Sobolev-type inequalities for a three-term power-law potential in three dimensions

(a) A particle in three dimensions has H = −∇² + V with V = 9r⁴ + r/4 − 10/r (ħ²/2m = 1). E₀ is its lowest energy. Bound E₀ from below by integrals over the classically allowed region.
(b) As in (a), with V = 9r⁴ + 9r − 10/r.

Bounds are rounded outwards (lower ones down, upper ones up), and integrals are rounded up. Gaps and percentages come from the rounded numbers as printed.

(a) The ground state has no node, so work among radial states. Here ∇²ψ = ψ″ + 2ψ′/r, with weight r².

On the line, a well −v binds with energy at most κ², where κ^(2p − 1) = Cₚ∫vᵖ, C₁ = 1/2, C₂ = 3/16 and C₃ = 5/36 (Keller's sharp form of Sobolev's inequality). In the variable ln r, H ≥ μ says that the well r²(μ − V) binds with κ ≤ 1/2. V increases, so for μ = V(R) it is enough that Cₚ∫r^(2p − 1)(μ − V)ᵖ dr over (0, R) is at most (1/2)^(2p − 1).

With r = Rs, μ − V = a(1 − s⁴) + b(1 − s) + k(1/s − 1), where a = 9R⁴, b = R/4 and k = 10/R. Let Iₚ = ∫r^(2p − 1)(μ − V)ᵖ over (0, R).

I₁ = R²(a/3 + b/6 + k/2) = 3R⁶ + R³/24 + 5R. At R = 0.195, with each term rounded up, that is at most 0.0002 + 0.0004 + 0.975 = 0.9756, within the allowed 1, so E₀ ≥ 9·0.195⁴ + (1/4)·0.195 − 10/0.195 > −51.3.

I₂ = R⁴(a²/12 + 13ab/180 + 11ak/84 + b²/60 + bk/15 + k²/12) = 27R¹²/4 + 13R⁹/80 + 165R⁷/14 + R⁶/960 + R⁴/6 + 25R²/3. At R = 0.275, with each term rounded up, that is at most 0.0001 + 0.0001 + 0.0015 + 0.0001 + 0.001 + 0.6303 = 0.6331, within the allowed 2/3, so E₀ ≥ 9·0.275⁴ + (1/4)·0.275 − 10/0.275 > −36.3.

I₃ = R⁶(8a³/315 + 12a²b/385 + 68a²k/1365 + 41ab²/3080 + 52abk/1155 + ak²/24 + b³/504 + 3b²k/280 + 3bk²/140 + k³/60) = 648R¹⁸/35 + 243R¹⁵/385 + 3672R¹³/91 + 369R¹²/49280 + 78R¹⁰/77 + R⁹/32256 + 75R⁸/2 + 3R⁷/448 + 15R⁵/28 + 50R³/3. At R = 0.235, with each term rounded up, that is at most 0.0001 + 0.0001 + 0.0001 + 0.0001 + 0.0001 + 0.0001 + 0.0004 + 0.0001 + 0.0004 + 0.2163 = 0.2178, within the allowed 9/40, so E₀ ≥ 9·0.235⁴ + (1/4)·0.235 − 10/0.235 > −42.5.

Upper bound. The mean energy of any trial state is at least E₀. The state ψ = e^(−ar) has ⟨rⁿ⁺¹⟩/⟨rⁿ⟩ = (n + 3)/(2a), and kinetic energy a². So ⟨H⟩ = a² + 405/(2a⁴) + 3/(8a) − 10a, which has a minimum near a = 5.12, and a = 5 gives E₀ ≤ 25 + 81/250 + 3/40 − 50 = −24601/1000 < −24.6.

So −36.3 ≤ E₀ ≤ −24.6, a gap of 45% of the kinetic energy (26.1). Numerically (uncertified) E₀ ≈ −24.64. On the same scale the lower bounds −51.3, −36.3 and −42.5 miss it by 102%, 45% and 68%, and the upper by 0.15%.

(b) With r = Rs, μ − V = a(1 − s⁴) + b(1 − s) + k(1/s − 1), where a = 9R⁴, b = 9R and k = 10/R.

I₁ = R²(a/3 + b/6 + k/2) = 3R⁶ + 3R³/2 + 5R. At R = 0.195, with each term rounded up, that is at most 0.0002 + 0.0112 + 0.975 = 0.9864, within the allowed 1, so E₀ ≥ 9·0.195⁴ + 9·0.195 − 10/0.195 > −49.515.

I₂ = R⁴(a²/12 + 13ab/180 + 11ak/84 + b²/60 + bk/15 + k²/12) = 27R¹²/4 + 117R⁹/20 + 165R⁷/14 + 27R⁶/20 + 6R⁴ + 25R²/3. At R = 0.27, with each term rounded up, that is at most 0.0001 + 0.0001 + 0.0013 + 0.0006 + 0.0319 + 0.6075 = 0.6415, within the allowed 2/3, so E₀ ≥ 9·0.27⁴ + 9·0.27 − 10/0.27 > −34.560.

I₃ = R⁶(8a³/315 + 12a²b/385 + 68a²k/1365 + 41ab²/3080 + 52abk/1155 + ak²/24 + b³/504 + 3b²k/280 + 3bk²/140 + k³/60) = 648R¹⁸/35 + 8748R¹⁵/385 + 3672R¹³/91 + 29889R¹²/3080 + 2808R¹⁰/77 + 81R⁹/56 + 75R⁸/2 + 243R⁷/28 + 135R⁵/7 + 50R³/3. At R = 0.225, with each term rounded up, that is at most 0.0001 + 0.0001 + 0.0001 + 0.0001 + 0.0001 + 0.0001 + 0.0003 + 0.0003 + 0.0112 + 0.1899 = 0.2023, within the allowed 9/40, so E₀ ≥ 9·0.225⁴ + 9·0.225 − 10/0.225 > −42.397.

Upper bound. The state ψ = e^(−ar) has ⟨rⁿ⁺¹⟩/⟨rⁿ⟩ = (n + 3)/(2a), and kinetic energy a². So ⟨H⟩ = a² + 405/(2a⁴) + 27/(2a) − 10a, which has a minimum near a = 5.33, and a = 21/4 gives E₀ ≤ 441/16 + 640/2401 + 18/7 − 105/2 < −22.099.

So −34.560 ≤ E₀ ≤ −22.099, a gap of 44% of the kinetic energy (28.2). Numerically (uncertified) E₀ ≈ −22.1667. On the same scale the lower bounds −49.515, −34.560 and −42.397 miss it by 97%, 44% and 72%, and the upper by 0.24%.